A strict-correlation bound on the ground state of four electrons hopping on 8 sites in a row

A finite lattice model has four spin-polarized electrons, at most one per site. The sites are at A 0, B 1, C 2, D 3, E 4, F 5, G 6, H 7. The Coulomb pair energy 60/r is rounded to w = 60, 30, 20, 15, 12, 10, 9 at distances r = 1, 2, 3, 4, 5, 6, 7. A trap 6r² around D gives the rounded site energies v = A 54, B 24, C 6, D 0, E 6, F 24, G 54, H 96. With n_i counting the particles on site i, the Hamiltonian is Ĥ = T + Σ v_i n_i + W, where W is the total repulsion and T hops with amplitude −t = −5 along the bonds AB, BC, CD, DE, EF, FG, GH. E₀ is its lowest eigenvalue.

Bounds are rounded outwards (lower ones down, upper ones up). Gaps come from the printed numbers.

The pair energies are
   B  C  D  E  F  G  H
A 60 30 20 15 12 10  9
B    60 30 20 15 12 10
C       60 30 20 15 12
D          60 30 20 15
E             60 30 20
F                60 30
G                   60

Upper bounds. Without hopping, the best configuration (list of occupied sites) is ACEG, with repulsion 30 + 15 + 10 + 30 + 15 + 30 = 130 and site energy 120, so E₀ ≤ 250. A trial vector from diagonalizing 70 states gives E₀ ≤ 239.87, with ⟨n⟩ = A 0.73, B 0.28, C 0.87, D 0.21, E 0.89, F 0.24, G 0.76, H 0.02. Gaps are relative to the 10.13 that hopping gains.

Lower bounds. For any potential u, Ĥ = (T + Σ (v_i + u_i) n_i) + (W − Σ u_i n_i). The first part describes free fermions, and is at least the sum of its lowest filled levels, which are rounded down here. The second is classical, and is at least its minimum over the 70 configurations.
1. Take u = 0. The filled levels sum to −4.96 + 4.67 + 9.48 + 24.49 = 33.68. The classical minimum is 113, at ACFH. So E₀ ≥ 146.68 (gap 920%).
2. Take u = −v, which leaves bare hopping. The filled levels sum to −9.40 − 7.67 − 5.00 − 1.74 = −23.81. The classical minimum is 130 + 120 = 250, at ACEG. So E₀ ≥ 226.19 (gap 135%).
3. Take the mean field of the trial occupations, Σ_{j≠i} w_ij ⟨n_j⟩, rounded and shifted: u = (1, 63, 24, 81, 23, 66, 0, 24). The filled levels sum to 27.92 + 29.27 + 52.96 + 54.25 = 164.40. The classical minimum is 130 − 234 = −104, at BDFH. So E₀ ≥ 60.40 (gap 1772%).
4. Maximize over u, which is Kohn–Sham theory with the strictly correlated functional, and round: u = (33, 68, 77, 84, 76.5, 66, 31.5, 0). The filled levels sum to 75.17 + 79.27 + 82.14 + 84.82 = 321.40. The classical minimum is 172 − 260 = −88, at ACDF (tied with ACEG, BDEG and BDFH). So E₀ ≥ 233.40 (gap 64%).

Before u is rounded, mixtures of the free ground states and of the classical minima share one density, A 0.70, B 0.30, C 0.70, D 0.48, E 0.74, F 0.26, G 0.74, H 0.09 (uncertified; rounding makes them total 4.01). The determinant of the filled levels is itself a trial state, with energy at most 245.8. The gap of 6.47 has two sources: the trial vector lies 3.00 above step 4's sum of levels and 3.47 above its classical minimum. Eight of the vector's likeliest configurations are
configuration | repulsion W | Σu | W − Σu above its minimum | probability
ACEG | 30 + 15 + 10 + 30 + 15 + 30 = 130 | 218 | 0 | 0.456
BCEG | 60 + 20 + 12 + 30 + 15 + 30 = 167 | 253 | 2 | 0.143
ACEF | 30 + 15 + 12 + 30 + 20 + 60 = 167 | 252.5 | 2.5 | 0.120
BDEG | 30 + 20 + 12 + 60 + 20 + 30 = 172 | 260 | 0 | 0.060
ACDF | 30 + 20 + 12 + 60 + 20 + 30 = 172 | 260 | 0 | 0.045
ADEG | 20 + 15 + 10 + 60 + 20 + 30 = 155 | 225 | 18 | 0.034
BCEF | 60 + 20 + 15 + 30 + 20 + 60 = 205 | 287.5 | 5.5 | 0.032
ACDG | 30 + 20 + 10 + 60 + 15 + 20 = 155 | 225.5 | 17.5 | 0.031

Changing the hopping, with u optimized anew and each gap relative to that hopping's gain:
t | E₀ ≥, with u = 0 | E₀ ≥, best u | E₀ ≤ | gap
1 | 148.9 | 248.495 | 249.517 | 212%
3 | 148.1 | 241.58 | 245.87 | 104%
5 | 146.6 | 233.40 | 239.87 | 64%
10 | 139.1 | 211.42 | 221.11 | 34%
30 | 73.5 | 118.12 | 133.43 | 13%
100 | −240.3 | −214.22 | −194.53 | 4.4%